Proving the ground-state spin of a dimer of σ-bonded four-orbital ions with two electrons as the hopping varies

The cluster has eight orbitals and two electrons, with model parameters in eV:
- ion A: orbitals σ, a, b and c at ε = 0, with σ raised by 1; U = 1.5, J = 0.3
- ion B: orbitals σ, a, b and c at ε = −0.5, with σ raised by 1; U = 1.5, J = 0.3
Each atom has Σ εᵢnᵢ + U Σ nᵢ↑nᵢ↓, plus Kanamori's (U − 5J/2)nᵢnⱼ − 2J Sᵢ·Sⱼ + J(c†ᵢ↑c†ᵢ↓cⱼ↓cⱼ↑ + h.c.) for each pair of its orbitals. The hopping −t Σσ (c†ᵢσ cⱼσ + h.c.) has t = 1.4 for A(σ)–B(σ).

Let H(λ) be this Hamiltonian with every hopping multiplied by λ. E(S) is the finite model's lowest energy with two electrons and total spin S. Which spin is lowest at each point of 0.8 ≤ λ ≤ 1.6?

Lower bounds are rounded down (after a tiny safety margin that can shift even round values), intervals where the spin is proved are rounded inwards, and those that contain a crossing outwards. Percentages come from the printed intervals.

Values on a grid prove nothing in between, but each E is a minimum of functions linear in λ, and so is concave. It therefore lies above the chord through any two lower bounds, between their points, and below the straight line ⟨H(λ)⟩ of any one trial state, whose slope is that state's hopping energy per unit λ. The lower bounds below come from verified Cholesky factorizations (the numbers of multiplets are 36 for S = 0 and 28 for S = 1; 0.06 s in all), and the lines from the lowest state at each point, rounded upwards.

λ | E(0) ≥ | line above E(0) | E(1) ≥ | line above E(1)
0.8 | −0.5001 | −0.4999 | −0.5712 | 0.5478 − 1.3986λ
1 | −0.7240 | 1.9146 − 2.6385λ | −0.8509 | 0.5483 − 1.3991λ
1.1 | −0.9893 | 1.943 − 2.6656λ | −0.9909 | 0.5484 − 1.3992λ
1.6 | −2.3423 | 2.0324 − 2.7341λ | −1.6906 | 0.5489 − 1.3996λ

Between λ = 1.6 and 1.1, the chord under E(1) minus the line 2.0324 − 2.7341λ above E(0) goes from 0.65156 to −0.01579, which gives S = 0 from 1.6 down to 1.112. The points were chosen one at a time, each near the middle of a long stretch that was still open. Using every interval's chords and the lines from its two ends, they decide this much:

point added | proved | share of the range left open
0.8 and 1.6 | S = 1 on (0.8, 0.878); S = 0 on (1.112, 1.6) | 29%
1 | S = 1 on (0.8, 1.0976); S = 0 on (1.1026, 1.6) | 0.63%
1.1 | S = 1 on (0.8, 1.10108); S = 0 on (1.10138, 1.6) | 0.038%

The triplet and the singlet cross somewhere in 1.10108 ≤ λ ≤ 1.10138. At λ = 1.1 their lines' slopes are −1.3992 and −2.6656, so raising λ favours the singlet.